When does the tail 1/r⁴ + 4/r⁵ outside a hard core first bind in the d wave? Pointwise and averaged bounds

Take H = −∇² − g v(r) (ħ = 1, mass ½) in the continuum in three dimensions, with v(r) = 1/r⁴ + 4/r⁵ outside a hard core at r = 1, where the wavefunction vanishes. Bound states with ℓ = 2 appear at g = g₁, g₂, …. Write the radial function at zero energy as f/r³, and bound g₁ by iterating from f₀ = 1. Compare the start 1 − 1/r², and the case of ℓ = 3.

Bounds are rounded outwards (lower ones down, upper ones up), and Temple's parameter ρ is rounded down. Errors and gaps come from the printed numbers.

Let h = Gf be the bounded solution of −h″ + 4h′/r = v f with h(1) = 0. G has a positive kernel and eigenvalues 1/gⱼ, so g₁ lies between the extremes of f/Gf for any positive f (Collatz–Wielandt). Put fₙ₊₁ = Gfₙ.

v f₀ = 1/r⁴ + 4/r⁵
f₁ = 5/21 − 1/(14r²) − 1/(6r³)
f₀/f₁ has its minimum 1/(5/21) = 21/5 = 4.2 at r = ∞, and diverges at r = 1. Indeed f₀ − (21/5)f₁ = z²(3 + 7z)/10 ≥ 0, with z = 1/r.
v f₁ = 5/(21r⁴) + 20/(21r⁵) − 1/(14r⁶) − 19/(42r⁷) − 2/(3r⁸)
f₂ = 3833/107800 − 5/(294r²) − 5/(126r³) + 1/(504r⁴) + 19/(2100r⁵) + 1/(99r⁶)
f₁/f₂ has its minimum (5/21)/(3833/107800) = 77000/11499 ≈ 6.6962 at r = ∞, and has its maximum, from the slopes, (9/14)/(3811/97020) = 62370/3811 ≈ 16.366 at r = 1. Indeed f₁ − (77000/11499)f₂ = z²(1 − z)(8787 + 29290z + 26540z² + 14000z³)/206982 ≥ 0, with z = 1/r.
v f₂ = 3833/(107800r⁴) + 3833/(26950r⁵) − 5/(294r⁶) − 95/(882r⁷) − 79/(504r⁸) + 107/(6300r⁹) + 802/(17325r¹⁰) + 4/(99r¹¹)
f₃ = 176093/39729690 − 3833/(1509200r²) − 3833/(646800r³) + 5/(10584r⁴) + 19/(8820r⁵) + 79/(33264r⁶) − 107/(529200r⁷) − 401/(900900r⁸) − 2/(6237r⁹)
f₂/f₃ has its minimum (3833/107800)/(176093/39729690) = 28253043/3521860 ≈ 8.0222 at r = ∞, and has its maximum, from the slopes, (3811/97020)/(40363/10594584) = 2080806/201815 ≈ 10.310 at r = 1. Then f₄ is found in the same way, but not written out.

G is symmetric, so aᵢ₊ⱼ = ∫₁^∞ v fᵢ fⱼ dr/r⁴ depends only on i + j, and each aₖ/aₖ₊₁ is a Rayleigh quotient above g₁.
a₀ = 1/7 + 1/2 = 9/14 ≈ 0.6428571
a₁ = 5/147 + 5/42 − 1/126 − 19/420 − 2/33 = 3811/97020 ≈ 0.03928056, a₀/a₁ = 62370/3811 ≈ 16.36578
a₂ = 40363/10594584 ≈ 0.003809777, a₁/a₂ = 2080806/201815 ≈ 10.31046
a₃ ≈ 0.00040286884, a₂/a₃ ≈ 9.456618
a₄ ≈ 0.000043659980, a₃/a₄ ≈ 9.227417

Temple's inequality needs a number ρ ≤ g₂. Here Tr G = ∫₁^∞ r v (1 − 1/r⁵) dr/5 = 5/21 ≈ 0.23810, so g₁ ≤ a₁/a₂ ≤ 10.311 gives g₂ ≥ 1/(5/21 − 1/10.311) ≥ 7.08, which is no use, being below g₁. Likewise Tr G² = 6997/485100 ≈ 0.014424 gives g₂ ≥ 14.1. With ρ = 14.1, g₁ ≥ (ρaₖ₊₁ − aₖ)/(ρaₖ₊₂ − aₖ₊₁) if the numerator is positive, and k = 2 gives about 0.00187067/0.000212737. The row for fₙ gives the extremes of fₙ₋₁/fₙ, and then Temple's lower and Rayleigh's upper bound from the unrounded moments up to a₂ₙ, each pair with its relative gap.

iterate | least ratio | greatest | gap/g₁ | Temple | Rayleigh | gap/g₁
f₁ | 4.20 | none | open | none | 10.32 | open
f₂ | 6.69 | 16.37 | 106% | 8.79 | 9.23 | 4.8%
f₃ | 8.02 | 10.32 | 25% | 9.083 | 9.130 | 0.52%
f₄ | 8.65 | 9.46 | 8.9% | 9.1113 | 9.1172 | 0.065%

A validated node count gives 9.11533 < g₁ < 9.11534, and g₂ ≈ 24.99. Measured from the middle of that interval, the last step divided the least ratio's error by 2.4 and Rayleigh's by 7.9. Knowing g₂ ≥ 24.9 would raise Temple's bound at f₂ to 9.092, and cut its error from 3.6% to 0.26%.

Starting instead from f₀ = 1 − 1/r²:
v f₀ = 1/r⁴ + 4/r⁵ − 1/r⁶ − 4/r⁷
f₁ = 821/6300 − 1/(14r²) − 1/(6r³) + 1/(36r⁴) + 2/(25r⁵)
f₀/f₁ has an interior minimum just above 7.59 at r ≈ 3.6, and has its maximum, from the slopes, 2/(83/630) = 1260/83 ≈ 15.181 at r = 1.
v f₁ = 821/(6300r⁴) + 821/(1575r⁵) − 1/(14r⁶) − 19/(42r⁷) − 23/(36r⁸) + 43/(225r⁹) + 8/(25r¹⁰)
f₂ = 8234/525525 − 821/(88200r²) − 821/(37800r³) + 1/(504r⁴) + 19/(2100r⁵) + 23/(2376r⁶) − 43/(18900r⁷) − 1/(325r⁸)
f₁/f₂ has its minimum (821/6300)/(8234/525525) = 821821/98808 ≈ 8.3174 at r = ∞, and has its maximum, from the slopes, (83/630)/(98843/7567560) = 996996/98843 ≈ 10.087 at r = 1. Indeed f₁ − (821821/98808)f₂ = z²(1 − z)(3197427 + 10658090z + 16674065z² + 19207295z³ − 23751530z⁴ − 13654872z⁵)/533563200 ≥ 0, with z = 1/r.
a₀ = 1/7 + 1/2 − 2/9 − 4/5 + 1/11 + 1/3 = 311/6930 ≈ 0.04487734
a₁ = 62017/12899250 ≈ 0.004807799, a₀/a₁ = 6367725/682187 ≈ 9.334281
a₂ ≈ 0.0005233694, a₁/a₂ ≈ 9.186244
So a₁/a₂ gives g₁ ≤ 9.187, an error of 0.79% instead of 13%, and f₁/f₂ lies between 8.31 and 10.09, a gap of 20% instead of 106%.

For ℓ = 3, the radial function is f/r⁴, −h″ + 6h′/r = v f with h(1) = 0, and aᵢ₊ⱼ = ∫₁^∞ v fᵢ fⱼ dr/r⁶. From f₀ = 1:
v f₀ = 1/r⁴ + 4/r⁵
f₁ = 17/90 − 1/(18r²) − 2/(15r³)
f₀/f₁ has its minimum 1/(17/90) = 90/17 ≈ 5.2941 at r = ∞, and diverges at r = 1. Indeed f₀ − (90/17)f₁ = z²(5 + 12z)/17 ≥ 0, with z = 1/r.
v f₁ = 17/(90r⁴) + 34/(45r⁵) − 1/(18r⁶) − 16/(45r⁷) − 8/(15r⁸)
f₂ = 50161/2316600 − 17/(1620r²) − 17/(675r³) + 1/(792r⁴) + 4/(675r⁵) + 4/(585r⁶)
f₁/f₂ has its minimum (17/90)/(50161/2316600) = 437580/50161 ≈ 8.7235 at r = ∞, and has its maximum, from the slopes, (23/45)/(6034/289575) = 148005/6034 ≈ 24.529 at r = 1. Indeed f₁ − (437580/50161)f₂ = z²(1 − z)(54155 + 184127z + 167552z² + 89760z³)/1504830 ≥ 0, with z = 1/r.
a₀ = 1/9 + 2/5 = 23/45 ≈ 0.5111111
a₁ = 17/810 + 17/225 − 1/198 − 4/135 − 8/195 = 6034/289575 ≈ 0.02083743, a₀/a₁ = 148005/6034 ≈ 24.52851
a₂ = 127126/91216125 ≈ 0.001393679, a₁/a₂ = 950355/63563 ≈ 14.95139
a₃ ≈ 0.00010311474, a₂/a₃ ≈ 13.51581
a₄ ≈ 7.8718677×10⁻⁶, a₃/a₄ ≈ 13.09915
Tr G³ = 650161/1277025750 ≈ 0.00050912 and g₁ ≤ a₁/a₂ ≤ 14.96 allow ρ = 16.8. Temple's quotient at f₂ is about 0.000338649/0.0000291326, so the moments give 11.6 ≤ g₁ ≤ 13.10, while f₁/f₂ lies between 8.7 and 24.6. These gaps are 12% and 124% of the node count's g₁ ≈ 12.86.